The total spin of the ground state of a Heisenberg magnet on a graph of six sites and nine bonds

Site i has spin sᵢ and spin vector Sᵢ (ħ = 1). How large can the total spin of a ground state be, and how much does a larger spin cost?
  (a) H = 2S₁·S₂ + 2S₁·S₃ + S₁·S₄ + 2S₂·S₃ + S₂·S₄ + S₃·S₄ + 2S₄·S₅ + 2S₄·S₆ + 3S₅·S₆, with spin 1/2 on sites 1, 2 and 3; 1 on sites 4, 5 and 6
  (b) H = S₁·S₂ + S₁·S₃ + S₁·S₄ + S₂·S₃ + S₂·S₄ + S₃·S₄ + S₄·S₅ + S₄·S₆ + 2S₅·S₆, with all spins 1/2
  (c) H = S₁·S₂ + S₁·S₃ + S₁·S₄ + S₂·S₃ + S₂·S₄ + S₃·S₄ + S₄·S₅ + S₄·S₆ + S₅·S₆, with all spins 1
  (d) H = S₁·S₂ + S₁·S₃ + 2S₁·S₄ + S₂·S₃ + 2S₂·S₄ + S₃·S₄ + S₄·S₅ + S₄·S₆ + S₅·S₆, with all spins 1/2

(a) First take the state with
  S₂ and S₄ coupled to spin 1/2 up, with scalar product −1 and ⟨S₂ᶻ⟩ = −1/6, ⟨S₄ᶻ⟩ = 2/3
  the singlets S₁·S₃ = −3/4, S₅·S₆ = −2
The moments follow from a rule: if spins p and q are coupled to total spin S with Sᶻ = S, the first has the mean z component [S(S+1) + p(p+1) − q(q+1)]/(2S + 2). A bond between separate factors of the state gives ⟨Sᵢᶻ⟩⟨Sⱼᶻ⟩. This gives ⟨H⟩ = 2·(−3/4) − 1 + 3·(−2) = −17/2 = −8.5.

Over all pairs of a group with total spin S, Σ Sᵢ·Sⱼ = [S(S+1) − Σ sᵢ(sᵢ+1)]/2. Two groups of sites whose spins add up to p and q have, at total spin S, a scalar product of at least [S(S+1) − p(p+1) − q(q+1)]/2. When a block's field μ equals one of its allowed values of S, S(S+1)/2 − μS is least there. A multiplet of spin 3/2 or more has a member with Σᵢ Sᵢᶻ ≥ 3/2. On it, write H as the sum of the left sides in
  S₅·S₆ − (S₅ + S₆)ᶻ ≥ (2 − 2·2)/2 − 1 = −2
  S₁·S₂ + S₁·S₃ + S₂·S₃ − (3/2)(S₁ + S₂ + S₃)ᶻ ≥ (15/4 − 3·(3/4))/2 − 9/4 = −3/2
  (1/3)[S₁·S₂ + S₁·S₃ + S₁·S₄ + S₂·S₃ + S₂·S₄ + S₃·S₄] ≥ (1/3)(3/4 − 3·(3/4) − 2)/2 = −7/12
  (2/3)[S₁·S₂ + S₁·S₃ + S₁·S₄ + S₂·S₃ + S₂·S₄ + S₃·S₄ − (3/2)(S₁ + S₂ + S₃ + S₄)ᶻ] ≥ (2/3)[(15/4 − 3·(3/4) − 2)/2 − 9/4] = −5/3
  (1/2)[S₄·S₅ + S₄·S₆ + S₅·S₆] ≥ (1/2)(0 − 3·2)/2 = −3/2
  (3/2)[S₄·S₅ + S₄·S₆ + S₅·S₆ − (S₄ + S₅ + S₆)ᶻ] ≥ (3/2)[(2 − 3·2)/2 − 1] = −9/2
  (5/2)Σᵢ Sᵢᶻ ≥ 15/4
The shared terms add up: 1 + 1/2 + 3/2 = 3 for S₅·S₆; −1 − 3/2 + 5/2 = 0 for S₅ᶻ, S₆ᶻ; 1 + 1/3 + 2/3 = 2 for S₁·S₂, S₁·S₃, S₂·S₃; −1·(3/2) − (2/3)·(3/2) + 5/2 = 0 for S₁ᶻ, S₂ᶻ, S₃ᶻ; 1/3 + 2/3 = 1 for S₁·S₄, S₂·S₄, S₃·S₄; −(2/3)·(3/2) − 3/2 + 5/2 = 0 for S₄ᶻ; 1/2 + 3/2 = 2 for S₄·S₅, S₄·S₆. So its energy is at least −8.

Every ground state therefore has spin 1/2, and reaching spin 3/2 costs at least −8 + 17/2 = 1/2 = 0.5. Numerically (uncertified) the two energies are −8.781 and −7.000, so that is 28% of the true cost.

(b) First take the state with
  the singlets S₁·S₃ = S₂·S₄ = S₅·S₆ = −3/4
This gives ⟨H⟩ = −3/4 − 3/4 + 2·(−3/4) = −3.

A multiplet of spin 1 or more has a member with Σᵢ Sᵢᶻ ≥ 1. On it, write H as the sum of the left sides in
  S₅·S₆ − (S₅ + S₆)ᶻ ≥ (2 − 2·(3/4))/2 − 1 = −3/4
  S₁·S₂ + S₁·S₃ + S₁·S₄ + S₂·S₃ + S₂·S₄ + S₃·S₄ − (S₁ + S₂ + S₃ + S₄)ᶻ ≥ (2 − 4·(3/4))/2 − 1 = −3/2
  S₄·S₅ + S₄·S₆ + S₅·S₆ ≥ (3/4 − 3·(3/4))/2 = −3/4
  Σᵢ Sᵢᶻ ≥ 1
Here 1 + 1 = 2 for S₅·S₆; −1 + 1 = 0 for S₅ᶻ, S₆ᶻ, S₁ᶻ, S₂ᶻ, S₃ᶻ, S₄ᶻ. So its energy is at least −2.

Every ground state therefore has spin 0, and reaching spin 1 costs at least −2 + 3 = 1. Numerically the two energies are −3.000 and −2.000, so that is all of the true cost.

(c) First take the state with
  the singlets S₁·S₂ = S₃·S₄ = S₅·S₆ = −2
This gives ⟨H⟩ = −2 − 2 − 2 = −6.

A multiplet of spin 3 or more has a member with Σᵢ Sᵢᶻ ≥ 3. On it, write H as the sum of the left sides in
  S₄ᶻ ≥ −1
  S₁·S₂ + S₁·S₃ + S₁·S₄ + S₂·S₃ + S₂·S₄ + S₃·S₄ − (S₁ + S₂ + S₃ + S₄)ᶻ ≥ (2 − 4·2)/2 − 1 = −4
  S₄·S₅ + S₄·S₆ + S₅·S₆ − (S₄ + S₅ + S₆)ᶻ ≥ (2 − 3·2)/2 − 1 = −3
  Σᵢ Sᵢᶻ ≥ 3
Here 1 − 1 − 1 + 1 = 0 for S₄ᶻ; −1 + 1 = 0 for S₁ᶻ, S₂ᶻ, S₃ᶻ, S₅ᶻ, S₆ᶻ. So its energy is at least −5.

Every ground state therefore has spin at most 2, and reaching spin 3 costs at least −5 + 6 = 1. Numerically the two energies are −6.000 and −4.000, so that is 50% of the true cost.

(d) First take the state with
  S₁ + S₂ (spin 1) and S₃ + S₄ (spin 1) coupled to spin 0, with scalar product −2
  the singlet S₅·S₆ = −3/4
In a group of sites at its largest spin p, Sᵢ acts as sᵢ/p times the group's spin, and an inner bond gives sᵢsⱼ. This gives ⟨H⟩ = 1/4 − 1/2 + 2·(−1/2) − 1/2 + 2·(−1/2) + 1/4 − 3/4 = −13/4 = −3.25.

If the spins of two groups of sites add up to p ≥ q, the scalar product of their spin vectors is at least −q(p + 1). A multiplet of spin 1 or more has a member with Σᵢ Sᵢᶻ ≥ 1. On it, write H as the sum of the left sides in
  S₅·S₆ − (S₅ + S₆)ᶻ ≥ (2 − 2·(3/4))/2 − 1 = −3/4
  S₄·(S₁ + S₂ + S₅ + S₆) ≥ −(1/2)·3 = −3/2
  S₁·S₂ + S₁·S₃ + S₁·S₄ + S₂·S₃ + S₂·S₄ + S₃·S₄ − (S₁ + S₂ + S₃ + S₄)ᶻ ≥ (2 − 4·(3/4))/2 − 1 = −3/2
  Σᵢ Sᵢᶻ ≥ 1
Here −1 + 1 = 0 for S₅ᶻ, S₆ᶻ, S₁ᶻ, S₂ᶻ, S₃ᶻ, S₄ᶻ; 1 + 1 = 2 for S₁·S₄, S₂·S₄. So its energy is at least −11/4 = −2.75.

Every ground state therefore has spin 0, and reaching spin 1 costs at least −11/4 + 13/4 = 1/2 = 0.5. Numerically the two energies are −3.250 and −2.506, so that is 67% of the true cost.